Eleven strictly correlated dipoles in a dome-shaped dot

In the continuous plane, eleven dipoles have a density ρ ∝ (1 − r²/4)^(3/2) for r < 2. Pairs at distance d repel with w = 1/d³. V is the least mean repulsion of any plan, a joint distribution of the 11 positions with density ρ.

Bounds on V are rounded outwards (lower ones down, upper ones up), and percentages come from the printed numbers unless stated otherwise.

A first bound uses only ∫r²ρ = 11·(8/7) = 88/7. As Σ_{i<j} d² = 11Σ|r_i|² − |Σr_i|², the mean d² of the 55 pairs is at most (1/5)·(88/7) ≈ 2.514, and since w is falling and convex in d², V is at least 55 times w at that d²: V ≥ 13.7.

Upper bounds. The mean number N(r) within r is 1, 2, … at r = 0.387, 0.555, 0.692, 0.813, 0.928, 1.04, 1.15, 1.27, 1.41, 1.57. Cut ρ into 2200 thin annuli of equal weight, deal them into 200 equally likely configurations, optimize each one's angles and rotate it at random. Placing dipoles at N(r) = t, 1 + t, 2 + t, … for 0 < t < 1 gives V ≤ 43.32, the zigzag t, 2 − t, 2 + t, 4 − t, 4 + t, … gives 42.50, and annealing the deal gives 42.08 (9 s).

Lower bounds. Suppose w ≥ g = u(r) + u(r′) + Σ_{l≤L} K_l(r, r′) cos lθ at all radii and mutual angles θ, where each kernel K_l is positive semidefinite. Summed over all pairs and self-pairs, its term is a sum of squared multipole moments, which average at least those of ρ (zero for l > 0). So V ≥ 10∫ρu + ½∬ρρK₀ − ½Σ∫ρK_l(r, r). A semidefinite program finds g in 20 radial splines, and interval arithmetic checks it everywhere, lowering it slightly where needed. Gaps to the best plan are relative to its repulsion:
L | unknowns | V ≥ | gap | time | g at r = r′ = 0.98
0 | 210 | 14.41 | 66% | 7 s | 0.133
1 | 420 | 27.23 | 35% | 9 s | 0.364 + 0.392 cos θ
2 | 630 | 35.06 | 17% | 6 s | 0.690 + 0.973 cos θ + 0.415 cos 2θ
3 | 840 | 39.39 | 6.4% | 7 s | 1.052 + 1.600 cos θ + 0.878 cos 2θ + 0.351 cos 3θ
4 | 1050 | 41.16 | 2.2% | 10 s | 1.355 + 2.085 cos θ + 1.280 cos 2θ + 0.627 cos 3θ + 0.209 cos 4θ
6 | 1470 | 41.72 | 0.86% | 18 s | 1.564 + 2.422 cos θ + 1.556 cos 2θ + 0.842 cos 3θ + 0.364 cos 4θ + 0.106 cos 5θ + 0.009 cos 6θ
8 | 1890 | no gain | 0.86% | 27 s | 1.562 + 2.417 cos θ + 1.554 cos 2θ + 0.841 cos 3θ + 0.361 cos 4θ + 0.104 cos 5θ + 0.009 cos 6θ + 0.002 cos 8θ
12 | 2730 | 41.73 | 0.83% | 41 s | 1.558 + 2.406 cos θ + 1.537 cos 2θ + 0.829 cos 3θ + 0.361 cos 4θ + 0.107 cos 5θ + 0.010 cos 6θ + 0.001 cos 7θ + 0.004 cos 8θ + 0.008 cos 9θ + 0.005 cos 10θ
Terms of g under 0.0005 in size are left out.

So 41.73 ≤ V ≤ 42.08. What follows is uncertified. In the best plan, multipole fluctuations account for 3% of the unrounded gap (l = 0), 14% (l = 1), 5% (l = 2), 8% (l = 3), 5% (l = 4) and 4% (l = 6). The rest is any other l, w − g on the plan's pairs, and discretization.

The bound's derivative approximates the Kantorovich potential v = δV/δρ; a trap −v would balance the repulsion. The last three columns are averages over the best plan, for a dipole at r and for the count within r:
r | N(r) | ρ | v − v(1.8) | outward force | distance to nearest neighbour | count's variance
0.17 | 0.20 | 2.2 | 18.4 | 6.2 | 0.73 | 0.16
0.3 | 0.61 | 2.1 | 17.6 | 8.4 | 0.73 | 0.24
0.51 | 1.70 | 2.0 | 15.4 | 14 | 0.73 | 0.31
0.66 | 2.75 | 1.8 | 13.3 | 16 | 0.74 | 0.25
0.8 | 3.89 | 1.7 | 11.0 | 16 | 0.75 | 0.54
0.92 | 4.93 | 1.5 | 9.05 | 17 | 0.76 | 0.68
1 | 5.64 | 1.4 | 7.76 | 16 | 0.78 | 0.34
1.2 | 7.40 | 1.1 | 4.91 | 13 | 0.83 | 0.48
1.3 | 8.21 | 0.96 | 3.71 | 11 | 0.88 | 0.69
1.5 | 9.61 | 0.63 | 1.82 | 7.8 | 0.94 | 0.40
1.7 | 10.55 | 0.32 | 0.496 | 5.8 | 1.0 | 0.25
1.8 | 10.83 | 0.18 | 0 | 4.9 | 1.1 | 0.14

How closely the rounded series for g follow w at r = r′ = 0.98:
θ | w | L = 1 | L = 2 | L = 4 | L = 12
15° | 59.723 | 0.743 | 1.989 | 5.025 | 5.995
30° | 7.660 | 0.703 | 1.740 | 3.696 | 4.127
45° | 2.370 | 0.641 | 1.378 | 2.177 | 2.247
60° | 1.062 | 0.560 | 0.969 | 1.026 | 1.035
75° | 0.589 | 0.465 | 0.582 | 0.447 | 0.554
90° | 0.376 | 0.364 | 0.275 | 0.284 | 0.371
105° | 0.266 | 0.263 | 0.079 | 0.255 | 0.265
120° | 0.204 | 0.168 | −0.004 | 0.195 | 0.195
150° | 0.147 | 0.025 | 0.055 | 0.085 | 0.146
180° | 0.133 | −0.028 | 0.132 | 0.132 | 0.124

Each program's dual is a relaxed pair distribution. In any plan 11 + 2⟨Σ_{i<j} cos lθ⟩ is a mean square, but these distributions need to keep it nonnegative only for l ≤ L:
l | L = 1 | L = 2 | L = 4 | L = 12 | plan
1 | 0.6 | 0.02 | 0.1 | 0.1 | 0.2
2 | −93 | 1.9 | 0.2 | 0.3 | 0.2
3 | 38 | −81 | 4 | 2.6 | 1.6
4 | 105 | 47 | 4 | 6 | 7
5 | −31 | 17 | −42 | 1.7 | 2.2
6 | −65 | 80 | 63 | 2.6 | 2.6

Some of the plan's configurations, as radii and angles from the outermost, with their repulsion before rounding:
1.7 at 0°, 1.4 at 69°, 1.4 at 199°, 1.4 at 131°, 1.1 at 280°, 0.86 at 327°, 0.80 at 28°, 0.73 at 235°, 0.66 at 167°, 0.63 at 95°, 0.12 at 314°: repulsion 41.2
1.6 at 0°, 1.5 at 174°, 1.3 at 240°, 1.2 at 299°, 1.2 at 89°, 0.92 at 42°, 0.85 at 136°, 0.70 at 197°, 0.69 at 344°, 0.52 at 269°, 0.21 at 84°: repulsion 41.8
1.8 at 0°, 1.5 at 173°, 1.4 at 65°, 1.1 at 121°, 1.1 at 271°, 1.0 at 321°, 0.96 at 222°, 0.82 at 15°, 0.53 at 169°, 0.50 at 77°, 0.27 at 291°: repulsion 41.8
1.9 at 0°, 1.5 at 172°, 1.3 at 65°, 1.1 at 271°, 1.0 at 119°, 1.0 at 321°, 0.98 at 222°, 0.85 at 14°, 0.53 at 170°, 0.43 at 73°, 0.32 at 285°: repulsion 41.9
1.7 at 0°, 1.5 at 161°, 1.2 at 260°, 1.2 at 53°, 1.1 at 110°, 1.0 at 308°, 1.0 at 213°, 0.71 at 359°, 0.58 at 163°, 0.40 at 72°, 0.37 at 266°: repulsion 42.9